Charge transfer with five strictly correlated electrons on 11 sites of a square lattice

A finite lattice model has five electrons, at most one per site. The sites are A (0,0), B (1,0), C (0,1), D (4,0), E (3,1), F (5,1), G (3,2), H (4,2), J (5,2), K (4,3), L (5,3):

  A B     D
  C     E   F
        G H J
          K L

The Coulomb pair energy 60/r is rounded to w = 60, 42, 30, 27, 21, 20, 19, 17, 15, 15, 14, 13, 12, 12, 11, 10 at squared distances r² = 1, 2, 4, 5, 8, 9, 10, 13, 16, 17, 18, 20, 25, 26, 29, 34. For 0 ≤ x ≤ 1 the mean occupations are ρ = A 0.2, B 0.5, C 0.4, D 1 − x, E 0.4, F x, G x, H 0.6, J 0.3, K 0.6, L 1 − x. A plan is a mixture of configurations (lists of occupied sites) with these means, and V(x) is the least mean repulsion of any plan.

The pair energies are
   B  C  D  E  F  G  H  J  K  L
A 60 60 15 19 12 17 13 11 12 10
B    42 20 27 15 21 17 13 14 12
C       15 20 12 19 15 12 13 11
D          42 42 27 30 27 20 19
E             30 60 42 27 27 21
F                27 42 60 27 30
G                   60 30 42 27
H                      60 60 42
J                         42 60
K                            60

Lower bounds. For a potential u on the sites, let c be the least of repulsion minus summed u over the 462 configurations. Averaging over a plan gives V(x) ≥ c + Σ u_i ρ_i(x), a line of slope u_F + u_G − u_D − u_L. Each u below is optimal at the stated x, and a configuration that attains c is in brackets.
1. At x = 0, u = (0, 13, 4, 45, 47, 48, 44, 84, 77, 75, 80) has c = 253 − 256 = −3 (ADEHL) and Σuρ = 270.4 − 33x, so V ≥ 267.4 − 33x.
2. At x = 1, u = (0, 13, 5, 32, 70, 70, 99, 110, 76, 60, 28) has c = 290 − 317 = −27 (ADGHJ) and Σuρ = 221.3 + 109x, so V ≥ 194.3 + 109x.
3. Lines 1 and 2 cross at x ≈ 0.51, where u = (0, 15, 4, 27, 46, 41, 59, 84, 42, 70, 47) has c = 260 − 217 = 43 (ADGHL) and Σuρ = 206.5 + 26x, so V ≥ 249.5 + 26x.
4. Lines 1 and 3 cross at x ≈ 0.30, where u = (0, 13, 4, 35, 47, 43, 54, 89, 49, 75, 52) has c = 253 − 223 = 30 (ADEHL) and Σuρ = 227 + 10x, so V ≥ 257 + 10x.
5. Lines 2 and 3 cross at x ≈ 0.67, where u = (0, 13, 4, 25, 58, 45, 77, 88, 48, 50, 27) has c = 260 − 217 = 43 (ADGHL) and Σuρ = 180.5 + 70x, so V ≥ 223.5 + 70x.
6. Lines 1 and 4 cross at x ≈ 0.24, where u = (0, 13, 4, 40, 47, 48, 49, 89, 77, 75, 75) has c = 253 − 251 = 2 (ADEHL) and Σuρ = 263.4 − 18x, so V ≥ 265.4 − 18x.
7. Lines 3 and 4 cross at x ≈ 0.47, where u = (0, 15, 4, 34, 46, 45, 56, 89, 47, 75, 52) has c = 260 − 231 = 29 (ADGHL) and Σuρ = 226 + 15x, so V ≥ 255 + 15x.
8. Lines 3 and 5 cross at x ≈ 0.59, where u = (0, 15, 4, 27, 46, 45, 63, 88, 46, 70, 47) has c = 260 − 225 = 35 (ADGHL) and Σuρ = 210.1 + 34x, so V ≥ 245.1 + 34x.
9. Lines 2 and 5 cross at x ≈ 0.75, where u = (0, 13, 4, 32, 65, 67, 84, 95, 70, 50, 27) has c = 285 − 278 = 7 (ADFGH) and Σuρ = 201.1 + 92x, so V ≥ 208.1 + 92x.
10. Lines 1 and 6 cross at x ≈ 0.13, where u = (0, 13, 4, 40, 47, 48, 45, 89, 81, 75, 79) has c = 253 − 255 = −2 (ADEHL) and Σuρ = 268.6 − 26x, so V ≥ 266.6 − 26x.
11. Lines 2 and 9 cross at x ≈ 0.81, where u = (0, 15, 4, 34, 71, 69, 97, 108, 74, 59, 27) has c = 285 − 308 = −23 (ADFGH) and Σuρ = 220.9 + 105x, so V ≥ 197.9 + 105x.
12. Lines 1 and 10 cross at x ≈ 0.11, where u = (0, 13, 4, 41, 47, 48, 44, 88, 81, 75, 80) has c = 253 − 256 = −3 (ADEHL) and Σuρ = 270 − 29x, so V ≥ 267 − 29x.
13. Lines 9 and 11 cross at x ≈ 0.78, where u = (0, 13, 4, 32, 67, 67, 88, 99, 72, 52, 27) has c = 285 − 286 = −1 (ADFGH) and Σuρ = 206.1 + 96x, so V ≥ 205.1 + 96x.

Upper bounds. At both ends, and wherever the highest line changes, a plan attains it:
x = 0: 0.3 BDJKL + 0.2 ADEHL + 0.1 BCDHL + 0.1 BDHKL + 0.1 CDEHL + 0.1 CDEKL + 0.1 CDHKL costs 0.3·287 + 0.2·253 + 0.1·223 + 0.1·294 + 0.1·257 + 0.1·248 + 0.1·285 = 267.4.
Lines 1 and 12, x = 0.4/4 = 0.1: 0.3 BDHKL + 0.2 ADEHL + 0.1 BCDHL + 0.1 BDJKL + 0.1 CDEJK + 0.1 CDGJL + 0.1 CEFKL costs 0.3·294 + 0.2·253 + 0.1·223 + 0.1·287 + 0.1·245 + 0.1·247 + 0.1·251 = 264.1.
Lines 12 and 10, x = 0.4/3 = 2/15: 1/3 BDHKL + 2/15 ADEHL + 2/15 CDEJK + 2/15 CEFKL + 0.1 BCDHL + 1/15 BDGJL + 1/30 ADGJL + 1/30 ADHJL + 1/30 CDGJL costs (1/3)·294 + (2/15)·253 + (2/15)·245 + (2/15)·251 + 0.1·223 + (1/15)·256 + (1/30)·243 + (1/30)·287 + (1/30)·247 = 3947/15.
Lines 10 and 6, x = 1.2/8 = 0.15: 0.35 BDHKL + 0.15 CDEJK + 0.1 ADEHL + 0.1 BCDHL + 0.1 CEFKL + 0.05 ADGJL + 0.05 AEFHL + 0.05 BDGJL + 0.05 CDGJL costs 0.35·294 + 0.15·245 + 0.1·253 + 0.1·223 + 0.1·251 + 0.05·243 + 0.05·261 + 0.05·256 + 0.05·247 = 262.7.
Lines 6 and 4, x = 8.4/28 = 0.3: 0.2 AEFHL + 0.2 BDGJK + 0.2 BDHKL + 0.1 BCDHL + 0.1 CDEHL + 0.1 CDGJK + 0.1 CEFKL costs 0.2·261 + 0.2·256 + 0.2·294 + 0.1·223 + 0.1·257 + 0.1·247 + 0.1·251 = 260.
Lines 4 and 7, x = 2/5 = 0.4: 0.3 BDGJK + 0.2 CEFHL + 0.1 ADGHL + 0.1 AEFHK + 0.1 BCDHL + 0.1 BDHKL + 0.1 CEFKL costs 0.3·256 + 0.2·265 + 0.1·260 + 0.1·284 + 0.1·223 + 0.1·294 + 0.1·251 = 261.
Lines 7 and 3, x = 5.5/11 = 0.5: 0.3 BDGJK + 0.2 CEFHL + 0.1 ADGHL + 0.1 AEFHK + 0.1 BCFHK + 0.1 BDGHL + 0.1 CEFKL costs 0.3·256 + 0.2·265 + 0.1·260 + 0.1·284 + 0.1·257 + 0.1·275 + 0.1·251 = 262.5.
Lines 3 and 8, x = 4.4/8 = 0.55: 0.3 BDGJK + 0.25 CEFHL + 0.1 ADGHL + 0.1 AEFHK + 0.05 BCFGK + 0.05 BCFHK + 0.05 BDGHL + 0.05 BFGKL + 0.05 CEFHK costs 0.3·256 + 0.25·265 + 0.1·260 + 0.1·284 + 0.05·232 + 0.05·257 + 0.05·275 + 0.05·275 + 0.05·288 = 263.8.
Lines 8 and 5, x = 21.6/36 = 0.6: 0.3 BDGJK + 0.2 CEFHL + 0.1 ADGHL + 0.1 AEFHK + 0.1 BCFGK + 0.1 BFGHL + 0.1 CEFHK costs 0.3·256 + 0.2·265 + 0.1·260 + 0.1·284 + 0.1·232 + 0.1·293 + 0.1·288 = 265.5.
Lines 5 and 9, x = 15.4/22 = 0.7: 0.2 AEFHK + 0.2 BDGJK + 0.2 BFGHL + 0.1 BCFGH + 0.1 CDGJK + 0.1 CEFGK + 0.1 CEFHL costs 0.2·284 + 0.2·256 + 0.2·293 + 0.1·270 + 0.1·247 + 0.1·277 + 0.1·265 = 272.5.
Lines 9 and 13, x = 3/4 = 0.75: 0.25 BFGHL + 0.2 AEFHK + 0.15 BDGJK + 0.1 BCFGH + 0.1 CDGJK + 0.1 CEFGK + 0.05 CEFGJ + 0.05 CEFHK costs 0.25·293 + 0.2·284 + 0.15·256 + 0.1·270 + 0.1·247 + 0.1·277 + 0.05·297 + 0.05·288 = 277.1.
Lines 13 and 11, x = 7.2/9 = 0.8: 0.2 BFGHL + 0.2 CEFGK + 0.1 ADGHJ + 0.1 AEFHK + 0.1 BCFGH + 0.1 BDGJK + 0.1 BFGJK + 0.1 CEFHK costs 0.2·293 + 0.2·277 + 0.1·290 + 0.1·284 + 0.1·270 + 0.1·256 + 0.1·291 + 0.1·288 = 281.9.
Lines 11 and 2, x = 3.6/4 = 0.9: 0.2 BFGJK + 0.2 CEFGK + 0.1 ADGHJ + 0.1 AEFGH + 0.1 BCFGH + 0.1 BFGHK + 0.1 BFGHL + 0.1 CEFHK costs 0.2·291 + 0.2·277 + 0.1·290 + 0.1·322 + 0.1·270 + 0.1·325 + 0.1·293 + 0.1·288 = 292.4.
x = 1: 0.3 BFGJK + 0.2 CEFGH + 0.1 AEFGH + 0.1 AFGHK + 0.1 BCFGH + 0.1 BFGHK + 0.1 CEFGK costs 0.3·291 + 0.2·327 + 0.1·322 + 0.1·312 + 0.1·270 + 0.1·325 + 0.1·277 = 303.3.
Mixing neighbouring plans attains it in between, so V is exact throughout. Its greatest sag below its end-to-end chord is 23.44, and relative to that the largest gap was 53% with 2 lines, 14% with 3 or 4, 6.9% with 5, 4.6% with 6 to 8, 1.5% with 9 or 10 and 0.59% with 11 or 12.

At a kink two potentials are optimal, so their difference stops a combination of counts n from fluctuating:
x | slope | in every optimal plan
0.1 | −33 → −29 | n(HJ) − n(D) = 0
2/15 | −29 → −26 | n(GH) − n(DL) = −1
0.15 | −26 → −18 | n(G) − n(JL) = −1
0.3 | −18 → 10 | 5n(G) − 5n(DF) − 23n(L) − 28n(J) = −28, and also n(JL) = 1
0.4 | 10 → 15 | 2n(BFG) − n(DE) − 2n(J) = 1, and also n(DE) = 1
0.5 | 15 → 26 | 8n(G) + 5n(ABCE) + n(F) − 2n(D) = 11, and also n(FG) = 1
0.55 | 26 → 34 | n(FGHJ) = 2
0.6 | 34 → 70 | 7n(G) + 6n(E) + n(J) − n(BD) − 10n(KL) = −4, and also n(EG) = 1
0.7 | 70 → 92 | 22n(FJ) + 7n(DEGH) = 36
0.75 | 92 → 96 | 2n(GH) + n(EJK) = 4
0.8 | 96 → 105 | 7n(GH) + 5n(K) + 2n(E) − 2n(ACL) = 12, and also n(GHK) = 2
0.9 | 105 → 109 | n(GHJ) − n(A) − 2n(E) − 3n(BD) = −1, and also n(BDE) = 1
For any bias b between 34 and 70, V(x) − bx is least at x = 0.6.